Bounds from closed walks for the Hubbard model on a two-dimensional net with 10-rings and four sites per cell at n = 1

Spin-½ electrons move on an infinite two-dimensional lattice with sites A, B, C and D in each cell. Each cell's bonds, with the far end's cell offset in brackets, are of three types:
  α: A–B, B–C, with t = 1
  β: A–C(1,1), with t = 1
  γ: B–D, B–D(0,1), with t = 1.5
Coordination numbers are 2 for A, C and D, and 4 for B.

  H = −Σ_bonds t T_ij + Σ_sites U d_i,

with T_ij = Σ_σ (c†_iσ c_jσ + h.c.), n_i = n_i↑ + n_i↓ and d_i = n_i↑ n_i↓. Here U = 3. There is n = 1 electron per site, and e is the ground-state energy per site. What do closed walks prove about e and ⟨d⟩?

Bounds are rounded outwards (lower ones down, upper ones up). Gaps come from the printed bounds, as does the percentage after “at least”, which is rounded down.

The Langer–Mattis bound. The lattice is bipartite, so averaging over particle–hole conjugation makes every ⟨n_iσ⟩ = ½. Then b_iσ = (2n_i,−σ − 1)c_iσ has {b, b†} = 1 and ⟨{c, b†}⟩ = 0, so c and b obey Pauli's principle as two orbitals would. Since d = (c†b + b†c)/4 + n_σ/2, H is quadratic in them apart from U/4 per site, and a level ε of the hopping matrix gives the block [[ε, 0.375], [0.375, 0]] for each spin. Filling the negative levels gives
  e ≥ 0.75 − avg √(ε² + 0.5625),
where avg is the mean over that matrix's spectrum. The Fermi sea in a staggered magnetic field ±Δ has ⟨d_i⟩ = ¼ − m_i², m_i being its staggered shift of ⟨n_i↑⟩. With |U|m² ≥ 2Δm − Δ²/|U|,
  e ≤ 0.75 + Δ²/3 − avg √(ε² + Δ²).

At wave vector k the levels solve ε⁴ − (7.5 + 4.5 cos k₂)ε² + (2 cos(k₁ + k₂))ε + 4.5 + 4.5 cos k₂ = 0. Let w count the walks of j steps to each site, weighted by the product of their t. Then Σw², averaged over the start, is M_2j = avg ε^2j.
  From A (and likewise C), by j:
    1: 1 on B, C(1,1). Σw² = 2.
    2: 2 on A; 1.5 on D, D(0,1); 1 on C, B(1,1). Σw² = 10.5.
    3: 7.5 on B; 3 on C(1,1); 2.25 on B(0,−1), B(0,1); 1.5 on D(1,1), D(1,2); 1 on A(−1,−1), A(1,1). Σw² = 81.875.
    4: 14.625 on D, D(0,1); 10.5 on A; 8.5 on C, B(1,1); 3.375 on D(0,−1), D(0,2); 2.25 on A(0,−1), C(0,−1), A(0,1), C(0,1), B(1,0), B(1,2); 1 on B(−1,−1), C(2,2). Σw² = 737.6875.
  From B, by j:
    1: 1.5 on D, D(0,1); 1 on A, C. Σw² = 6.5.
    2: 6.5 on B; 2.25 on B(0,−1), B(0,1); 1 on A(−1,−1), C(1,1). Σw² = 54.375.
    3: 13.125 on D, D(0,1); 7.5 on A, C; 3.375 on D(0,−1), D(0,2); 2.25 on A(0,−1), C(0,−1), A(0,1), C(0,1); 1 on B(−1,−1), B(1,1). Σw² = 502.0625.
    4: 54.375 on B; 29.25 on B(0,−1), B(0,1); 8.5 on A(−1,−1), C(1,1); 5.0625 on B(0,−2), B(0,2); 2.25 on A(−1,−2), A(−1,0), C(1,0), C(1,2); 1.5 on D(−1,−1), D(−1,0), D(1,1), D(1,2); 1 on C(−1,−1), A(1,1). Σw² ≈ 4894.8.
  From D, by j:
    1: 1.5 on B(0,−1), B. Σw² = 4.5.
    2: 4.5 on D; 2.25 on D(0,−1), D(0,1); 1.5 on A(0,−1), C(0,−1), A, C. Σw² = 39.375.
    3: 13.125 on B(0,−1), B; 3.375 on B(0,−2), B(0,1); 1.5 on A(−1,−2), A(−1,−1), C(1,0), C(1,1). Σw² = 376.3125.
    4: 39.375 on D; 24.75 on D(0,−1), D(0,1); 14.625 on A(0,−1), C(0,−1), A, C; 5.0625 on D(0,−2), D(0,2); 3.375 on A(0,−2), C(0,−2), A(0,1), C(0,1); 1.5 on B(−1,−2), B(−1,−1), B(1,0), B(1,1). Σw² ≈ 3736.9.
Carried on to j = 6, this gives M_2 = (2 × 2 + 6.5 + 4.5)/4 = 3.75, M_4 = (2 × 10.5 + 54.375 + 39.375)/4 = 28.6875, M_6 = (2 × 81.875 + 502.0625 + 376.3125)/4 = 260.53125, M_8 ≈ 2526.8, M_10 ≈ 25414 and M_12 ≈ 261650. Numbers marked ≈ are rounded from exact fractions, which the later steps use.

In x = ε², the square root has negative even derivatives and positive odd ones. So Gauss's quadrature overestimates its mean, and Radau's, with an extra node at x = 0, underestimates it.
  One Gauss node, at M_2: e ≥ 0.75 − √(3.75 + 0.5625) ≥ −1.3267.
  One Radau node, at M_4/M_2 = 7.65 with weight M_2²/M_4 = 25/51, and Δ = 1: 0.75 + 1/3 − (26/51) × 1 − (25/51)√(7.65 + 1) gives e ≤ −0.8681.
More nodes are zeros of the orthogonal polynomials P_(j+1) = εP_j − a_j P_(j−1), with a_j = 3.75, 3.9, 337/120, 266635/105144, ≈3.6317, ≈1.9993. An equation with ≈ has rounded coefficients, and the nodes solve the exact one. Each sum is of weight × square root, and its bound is certified from unrounded values.
  Gauss, to M_6: 96x² − 1004x + 1011 = 0 at 1.12881 and 9.32952; 0.68037 × 1.30050 + 0.31963 × 3.14516 ≈ 1.89011, so e ≥ −1.1402.
  Radau, to M_8, Δ = 0.88: x² − 12.994x + 29.931 ≈ 0 at 2.99260 and 10.00163; 0.33043 × 0.88000 + 0.42043 × 1.94088 + 0.24914 × 3.28269 ≈ 1.92463, so e ≤ −0.9164.
  Gauss, to M_10: x³ − 16.626x² + 67.913x − 38.247 ≈ 0 at 0.66804, 5.44685 and 10.51108; 0.55482 × 1.10930 + 0.25670 × 2.45140 + 0.18848 × 3.32770 ≈ 1.87194, so e ≥ −1.1220.
  Radau, to M_12, Δ = 0.82: x³ − 18.625x² + 93.893x − 98.089 ≈ 0 at 1.40843, 6.49624 and 10.72063; 0.20159 × 0.82000 + 0.41640 × 1.44251 + 0.22059 × 2.67743 + 0.16142 × 3.37536 ≈ 1.90143, so e ≤ −0.9272.
Walks of 16 steps give −1.1193 ≤ e ≤ −0.9299, and of 24 steps give −1.1182 ≤ e ≤ −0.9305, and of 32 steps give −1.1181 ≤ e ≤ −0.9306, in <0.1 s. By Radau's rule the lower formula is at most −1.1180.

Anderson's bound instead spreads one cell of H − μN over equivalent terms of an operator h on the sites A00 B00 C00 D00 D01 C11, numbered from 1, and takes its lowest level over all particle numbers. Sites are named by position, so B10 is site B of cell (1,0). The best weights, at μ = 1.5, round to
  h = −1.32 T_12 − 0.68 T_23 − T_16 − 3(T_24 + T_25)/2 + 5.55 d_1 − 0.07 d_3 + 0.52 d_6 + 3 d_2 + 3(d_4 + d_5)/2 − 2.78 n_1 + 0.04 n_3 − 0.26 n_6 − 1.5 n_2 − 1.5(n_4 + n_5)/2.
With 0, 1, 2, … electrons the lowest levels are about 0.00, −4.28, −7.72, −9.43, −10.32, −10.741, −10.738, −10.732, −10.31, −9.42, −7.71, −4.27, 0.00. The proved minimum gives e ≥ [−10.7411 + 1.5 × 4]/4 ≥ −1.1853. A separate certificate, not shown, has less rounded coefficients, and its own minimum over all particle numbers gives −1.1844.
Below, U varies, and the best bounds' gap is relative to |upper bound|.
U | Langer–Mattis | cluster | upper bound | gap
0.75 | −1.4756 | −1.5756 | −1.4495 | 1.8%
1.5 | −1.3352 | −1.4293 | −1.2640 | 5.6%
3 | −1.1181 | −1.1844 | −0.9306 | 20%
6 | −0.8329 | −0.8395 | −0.5671 | 47%
12 | −0.5334 | −0.4896 | −0.3043 | 61%
The cluster is better at U = 12. At large U the two formulas tend to −7.5/|U| and −3.75/|U|.

At U = 3, a Hartree–Fock state in a doubled cell (local spins up to 0.33, hardly any net spin) improves the upper bound to −0.9417, so at least 5% of the gap between the two 32-step bounds lies on the upper side. Thus −1.1181 ≤ e ≤ −0.9417. The lower bound comes from walks of 32 steps, by a separate certificate that is not shown. Since e is concave in U with slope ⟨d⟩, the chord to U = 12 gives ⟨d⟩ ≥ (−0.4896 + 0.9417)/9 ≥ 0.050, and that to U = 0 gives ⟨d⟩ ≤ (−0.9417 + 1.6459)/3 ≤ 0.235. The bound −1.6459 at U = 0 is from the same Gauss rule. Uncertified, the lower formula's slope is 0.123, and the best trial state has 0.176.